Is there a complete gap above band 1 of a square lattice with plane group p4mm?

An atom in the infinite continuum has H = −∇² + V with

V = −(cos x + cos y) − 0.8 (cos 2x cos y + cos x cos 2y) + cos 2x cos 2y.

Lengths are in units of a/2π and energies of (2πħ/a)²/2m, for a square of side a. Reciprocal vectors G = (h, j) have integer entries, and |G|² = h² + j². Bound Δ = min E₂(k) − max E₁(k), over the whole Brillouin zone of the primitive cell.

Bounds are rounded outwards (lower ones down, upper ones up), and squared distances are rounded up. Percentages and bounds on Δ come from the printed numbers, unless marked “before rounding” or “by slope”.

Term by term V ≥ −(1×2 + 0.8×2 + 1×1) = −4.6, and subdividing the cell proves V ≥ v = −2.61. Treated as separate oscillators (uncertified), the wells give Δ ≈ 1.4.

well at (in units of π) | per primitive cell | V | curvatures κ | quanta √(2κ) | lowest level
(0, 0) | 1 | −2.60 | 1.00, 1.00 | 1.41, 1.41 | −1.19
(0.42, 1) | 4 | −1.03 | 4.00, 6.75 | 2.83, 3.67 | 2.22

Symmetry and time reversal leave 1/8 of the zone, a triangle with corners Γ = (0, 0), X = (1/2, 0) and M = (1/2, 1/2), where |k|² ≤ 1/2. Plane waves up to a cutoff give upper bounds. On the rest H(k) ≥ d(G) = (|G| − |k|max)² − 2.61. If every d exceeds 0.7, subtracting Σ V|G⟩⟨G|V/(d − 0.7) over them (Schur) gives a lower matrix, whose levels below 0.7 are lower bounds at every k. Where a coarse search puts the edges, the two matrices give:

G² up to | waves | least d | E₁ at M | E₂ at X
2 | 9 | (√4 − 0.707)² − 2.61 ≈ −0.9 | ≤ −0.70, no lower bound | ≤ 0.39, no lower bound
5 | 21 | (√8 − 0.707)² − 2.61 ≈ 1.9 | [−0.988, −0.897] | [0.11, 0.31]
13 | 45 | (√16 − 0.707)² − 2.61 ≈ 8.2 | [−0.9208, −0.9194] | [0.25990, 0.26086]
29 | 97 | (√32 − 0.707)² − 2.61 ≈ 21.9 | [−0.92028, −0.92026] | [0.26028, 0.26030]

With 97 waves, the symmetry points and corners show that Δ ≤ 0.27 + 0.93 = 1.2:

k | levels for V = 0 | E₁ | E₂
Γ | 0, 1 (×4) | [−0.96, −0.95] | [0.62, 0.63]
X | 1/4 (×2) | [−0.94, −0.93] | [0.26, 0.27]
M | 1/2 (×4) | [−0.93, −0.92] | [0.30, 0.31]

In between, use that H(k) − |k|² is affine in k. Cut the domain into six cells and freeze the lowest state of each centre. Its energy is at least E₁ and convex in k, so the corners prove E₁ ≤ −0.90:

corners | top Ritz value there
Γ, (1/4, 0), (1/4, 1/4) | −0.92, −0.93, −0.90
(1/4, 0), X, (1/4, 1/4) | −0.93, −0.90, −0.90
(1/4, 1/4), X, (1/2, 1/4) | −0.90, −0.90, −0.91
(1/4, 1/4), (1/2, 1/4), (3/8, 3/8) | −0.91, −0.90, −0.91
(3/8, 3/8), (1/2, 1/4), (1/2, 3/8) | −0.91, −0.91, −0.91
(3/8, 3/8), (1/2, 3/8), M | −0.91, −0.91, −0.91

For E₂, cut the domain afresh, and in each cell add to the lower matrix a large multiple of the projector on the centre's lowest state. That has rank one, so the least eigenvalue μ is still at most E₂. For any point c, μ − |k − c|² is concave in k, so its least value at the corners bounds the whole cell. With rounded entries this gives E₂ ≥ 0.24:

corners | μ there | c | squared distance to c | least difference
Γ, (1/4, 0), (1/4, 1/4) | 0.59, 0.36, 0.35 | (0.25, 0.15) | 0.09, 0.03, 0.01 | 0.33
(1/4, 0), (3/8, 0), (3/8, 1/8) | 0.36, 0.28, 0.29 | (0.38, 0.02) | 0.02, 0.01, 0.02 | 0.27
(1/4, 0), (3/8, 1/8), (1/4, 1/4) | 0.37, 0.28, 0.37 | (3/8, 1/8) | 0.04, 0, 0.04 | 0.28
(1/4, 1/4), X, (1/2, 1/4) | 0.36, 0.25, 0.27 | (0.5, 0.08) | 0.10, 0.01, 0.03 | 0.24
(1/4, 1/4), (1/2, 1/4), M | 0.34, 0.27, 0.27 | (0.5, 0.38) | 0.08, 0.02, 0.02 | 0.25
(3/8, 0), X, (3/8, 1/8) | 0.28, 0.25, 0.29 | X | 0.02, 0, 0.04 | 0.25

Conversely, E₁ ≥ −0.920275 at M and E₂ ≤ 0.260299 at X, so Δ ≤ 1.180574. The slack is the distance to that, as a share of its size. Now bisect the worst cell repeatedly, each half keeping its parent's bound if that is better. Here the corner values and distances aren't rounded. For comparison, the last column uses only that √(E + 2.61) has slope at most 1 in k, with at least as many cells.

cells | max E₁ ≤ | min E₂ ≥ | Δ ≥ | slack | time | Δ ≥, by slope
1 + 1 | −0.77 | 0.14 | 0.91 | 23% | 12 ms | −0.99
6 + 6 | −0.900 | 0.245 | 1.145 | 3.0% | 84 ms | 0.13
24 + 24 | −0.9191 | 0.2602 | 1.1793 | 0.11% | 0.3 s | 0.71
100 + 24 | −0.920266 | 0.260252 | 1.180518 | 0.0047% | 0.7 s | 0.97

So 1.180518 ≤ Δ ≤ 1.180574, and the gap is complete. Before rounding, the cutoff's uncertainty in the two levels behind the upper bound makes up 45% of this interval. Discarding the cells whose bounds rule them out puts the maximum within 0.025 of M and the minimum within 0.016 of X, up to symmetry, so the gap is indirect. The oscillator estimate is about 1.2 times the gap.

The same proof at other depths gives:

V scaled by | max E₁ | min E₂ | Δ
0.25 | [0.21, 0.22] | [0.33, 0.34] | [0.11, 0.13]
0.5 | [−0.12, −0.11] | [0.35, 0.36] | [0.46, 0.48]
0.75 | [−0.51, −0.50] | [0.33, 0.34] | [0.83, 0.85]
1 | [−0.920275, −0.920266] | [0.260252, 0.260299] | [1.180518, 1.180574]